Stability against breakup of t μ⁺ d̄ p̄

Four point charges move in continuous three-dimensional space, with H = Σ pᵢ²/2mᵢ + Σᵢ<ⱼ qᵢqⱼ/rᵢⱼ and ħ = 1. Particles 1 to 4 are t, d̄, p̄, μ⁺, with charges +1, −1, −1, +1 and masses 26.58, 17.75, 8.88, 1 in muon masses, so that energies are in muonic hartree. Only Coulomb forces act, and nothing decays. E is the bottom of the spectrum, at zero total momentum. Labels such as 12 name groups of particles. Is there a bound state, and by how much?

All bounds are rounded outwards (lower ones down, upper ones up). Percentages come from the printed numbers and, except the first trial function's, are rounded down.

By the HVZ theorem the continuum starts at the lowest breakup into two fragments. A trial energy proves binding only against lower bounds on those. A fragment with no attraction counts as 0, and a pair with attraction −g/r and ν = 1/mᵢ + 1/mⱼ has −g²/(2ν). Triples are bounded below by a verified local energy (Barta) or by their pairs. Upper bounds come from Gaussians or from their own breakups. Rounded outwards:
12 (t d̄): g = 1, ν = 1/26.58 + 1/17.75, energy [−5.321397, −5.321396]
13 (t p̄): g = 1, ν = 1/26.58 + 1/8.88, energy [−3.328122, −3.328121]
24 (d̄ μ⁺): g = 1, ν = 1/17.75 + 1, energy [−0.473334, −0.473333]
34 (p̄ μ⁺): g = 1, ν = 1/8.88 + 1, energy [−0.449393, −0.449392]
123 (t d̄ p̄): [−5.329640, −5.321396], not shown to be below its pair 12
124 (t d̄ μ⁺): [−5.331080, −5.321396], not shown to be below its pair 12
134 (t p̄ μ⁺): [−3.333720, −3.328121], not shown to be below its pair 13
234 (d̄ p̄ μ⁺): [−0.514185, −0.512695], at least 8.3% below its pair 24

The breakups are:
fragments | their charges | energy
12 + 34 | 0, 0 | [−5.770790, −5.770788]
124 + 3 | +1, −1 | [−5.331080, −5.321396]
123 + 4 | −1, +1 | [−5.329640, −5.321396]
13 + 24 | 0, 0 | [−3.801456, −3.801454]
134 + 2 | +1, −1 | [−3.333720, −3.328121]
234 + 1 | −1, +1 | [−0.514185, −0.512695]
14 + 23 | +2, −2 | 0
The lowest is 12 + 34.

A first trial function is exp(−Σ aᵢⱼrᵢⱼ²), with a₁₂ = 32, a₁₃ = 0.084, a₂₄ = 0.0056, a₃₄ = 0.22 and the rest zero. Its kinetic energy is (3/2)Σaν ≈ (3/2)(32 × 0.09396 + 0.084 × 0.1502 + 0.0056 × 1.056 + 0.22 × 1.113) ≈ 4.91. Each ⟨1/r⟩ is √(8/(πΩ)), where Ω is the pair's resistance in a network of conductances aᵢⱼ: Ω₁₂ = 0.03124, Ω₁₃ = 11.18, Ω₁₄ = 15.06, Ω₂₃ = 11.21, Ω₂₄ = 15.09, Ω₃₄ = 4.440. The potential energy is −9.028 − 0.4773 + 0.4112 + 0.4766 − 0.4108 − 0.7573 ≈ −9.79. The total, about −4.88, is 15% short of −5.770790.

Sums of such Gaussians, with every aᵢⱼ locally optimized as a random search adds terms, under a growing cap on their widths, give in ball arithmetic the upper bounds U. Margins are relative, and rounded down.
Gaussians | U | margin below −5.770790 | seconds
1 | −4.8965 | −15.2% | 0.1
3 | −5.6693 | −1.76% | 0.5
8 | −5.7586 | −0.212% | 1.4
20 | −5.770115 | −0.0117% | 3.0
60 | −5.770677 | −0.00196% | 6.5
200 | −5.770741 | −8.50×10⁻⁴% | 22

The best U stays 4.7×10⁻⁵ above the fragments' upper bound, with ⟨r₂₄⟩ = 55 in the last trial state. So no binding is found, though these bounds don't exclude it. A separate splitting of H into triples gives E ≥ −5.903, so the binding energy is at most 0.133.